A ground-state bootstrap for a spin-½ chain with XX, XZ, ZX and YY terms

Each site n ∈ ℤ has a spin ½, with Pauli matrices Xₙ, Yₙ, Zₙ, and

H = Σₙ [XₙXₙ₊₁ + 1.5 (XₙZₙ₊₁ + ZₙXₙ₊₁) + 0.5 YₙYₙ₊₁].

Without a trial state, bound ⟨YₙYₙ₊₁⟩ and the energy per site, e, in every translation-invariant ground state.

Bounds are rounded outwards (lower ones down, upper ones up). Widths and percentages come from the printed bounds.

A ground state is stationary and no local operator A can lower its energy, so ⟨[H, A]⟩ = 0 and ⟨A†[H, A]⟩ ≥ 0. Here

[H, Xₙ] = 2i(1.5Xₙ₋₁Yₙ − 0.5Yₙ₋₁Zₙ + 1.5YₙXₙ₊₁ − 0.5ZₙYₙ₊₁),
[H, Yₙ] = 2i(−1.5Xₙ₋₁Xₙ + Xₙ₋₁Zₙ + 1.5Zₙ₋₁Zₙ − 1.5XₙXₙ₊₁ + ZₙXₙ₊₁ + 1.5ZₙZₙ₊₁),
[H, Zₙ] = 2i(−Xₙ₋₁Yₙ + 0.5Yₙ₋₁Xₙ − 1.5Zₙ₋₁Yₙ + 0.5XₙYₙ₊₁ − YₙXₙ₊₁ − 1.5YₙZₙ₊₁).

A semidefinite program over locally translation-invariant density matrices on three spins gives only ⟨YₙYₙ₊₁⟩ ≥ −1. Each line adds one equation, or the real part of one inequality, rescaled and with its strings translated to the origin. It was picked for its gain and brevity, from up to 12 violated ones tried at that step. Its value at the previous optimum and the program's new bound follow. Any last steps that gained almost nothing are left out.
- A = 2X₁ − Z₂ − iY₁X₂: ⟨4X₁X₂ + 8X₁Z₂ + 10Z₁X₂ + 2Z₁Z₂ + 6X₁X₃ − Y₁Y₃⟩ ≤ −5 (was −1.00), and now ⟨YₙYₙ₊₁⟩ ≥ −0.860.
- A = 2Z₁ + iY₁X₂ + 2iY₁Z₂: ⟨36X₁X₂ + 55X₁Z₂ + 18Y₁Y₂ + 37Z₁X₂ − 4Z₁Z₂ + 8X₁X₃ + 16X₁Z₃ + 12Z₁X₃ + 24Z₁Z₃⟩ ≤ −32 (was −12.62), and now ⟨YₙYₙ₊₁⟩ ≥ −0.581.
- A = 2X₁ + 2Z₁ − X₂: ⟨8X₁X₂ − 15X₁Z₂ − 6Y₁Y₂ − 19Z₁X₂ + 20Z₁Z₂⟩ ≥ 0 (was −5.30), and now ⟨YₙYₙ₊₁⟩ ≥ −0.530.
- A = 2Z₁ + iY₁X₂ + iY₁Z₂: ⟨12X₁X₂ + 13X₁Z₂ + 6Y₁Y₂ + 13Z₁X₂ − 2Z₁Z₂ + 4X₁X₃ + 4X₁Z₃ + 6Z₁X₃ + 6Z₁Z₃⟩ ≤ −10 (was −8.76), and now ⟨YₙYₙ₊₁⟩ ≥ −0.439.

Starting afresh from ⟨YₙYₙ₊₁⟩ ≤ 1:
- A = Z₁ + 2X₂ − iX₁Y₂: ⟨4X₁X₂ + 14X₁Z₂ + 12Y₁Y₂ + 14Z₁X₂ − 2Z₁Z₂ + 6X₁X₃ + Y₁Y₃⟩ ≤ −7 (was 13.00), and now ⟨YₙYₙ₊₁⟩ ≤ 0.735.
- A = Y₁ + Y₂ + 2iX₁X₂: ⟨4X₁X₂ + 21X₁Z₂ + 16Y₁Y₂ + 21Z₁X₂ − 2Z₁Z₂ + 12X₁X₃⟩ ≤ −12 (was −11.49), and now ⟨YₙYₙ₊₁⟩ ≤ 0.723.
- A = Y₁: ⟨3X₁X₂ − X₁Z₂ − Z₁X₂ − 3Z₁Z₂⟩ = 0 (was 0.67), and now ⟨YₙYₙ₊₁⟩ ≤ 0.713.

Starting afresh from e ≤ 2.574:
- A = 2Y₁ − iZ₁X₂ − 2iZ₁Z₂: ⟨18X₁X₂ + 26X₁Z₂ + 17Y₁Y₂ + 25Z₁X₂ − 6Z₁Z₂ + 4X₁X₃ + 8X₁Z₃ + 6Z₁X₃ + 12Z₁Z₃⟩ ≤ −16 (was 58.43), and now e ≤ 0.033.
- A = X₂ − iX₁Y₂ + iY₁X₂: ⟨4X₁X₂ + 17X₁Z₂ + 10Y₁Y₂ + 19Z₁X₂ + 6X₁X₃ − 6X₁Z₃ − 6Z₁X₃⟩ ≤ −6 (was 14.19), and now e ≤ 0.003.
- A = X₁Z₂ − 2Y₁Y₂ + Z₁X₂: ⟨12X₁X₂ + 15X₁Z₂ + 2Y₁Y₂ + 15Z₁X₂ − 2Z₁Z₂ − 12X₁X₃ − 4X₁Z₃ + 2Y₁Y₃ − 4Z₁X₃ − 12Z₁Z₃⟩ ≤ 0 (was 21.89), and now e ≤ −0.315.

The state may be averaged over complex conjugation and over the Pauli strings that commute with H, which settles many equations. With the remaining ones that fit the window (for single strings A within it), and the inequalities of all A on k adjacent spins, the bounds are as follows. Widths are those of e, relative to the estimate |e| ≈ 2.12478 from the trial state below.

spins | k | equations | ⟨YₙYₙ₊₁⟩ | e | width / |e| | time
3 | 2 | 1 | −0.219 to 0.561 | −2.172 to −0.887 | 60% | 0.07 s
4 | 3 | 14 | 0.125 to 0.430 | −2.172 to −1.281 | 42% | 0.3 s
5 | 3 | 40 | 0.139 to 0.400 | −2.132 to −1.410 | 34% | 0.4 s
6 | 3 | 200 | 0.141 to 0.376 | −2.1320 to −1.483 | 31% | 8 s

A matrix-product state of bond dimension 16 has ⟨YₙYₙ₊₁⟩ = 0.1448 and proves e ≤ −2.12478. On six spins:

conditions | ⟨YₙYₙ₊₁⟩
equations only | −0.818 to 0.716
equations, k = 1 | −0.818 to 0.520
equations, k = 2 | −0.124 to 0.383
equations, k = 3 | 0.141 to 0.376
e ≤ −2.12478 only | 0.110 to 0.242
equations, k = 3, e ≤ −2.12478 | 0.143 to 0.180

The interval from commutators, of width 0.235, is 1.8 times wider than the one from the trial energy, of width 0.132. On six spins positivity alone gives e ≥ −2.1320, and commutators add nothing to these digits. Without a trial state, the best bounds are 0.141 ≤ ⟨YₙYₙ₊₁⟩ ≤ 0.376 and −2.1320 ≤ e ≤ −1.483. They come from the first table's row for six spins. The programs' certificates are not printed.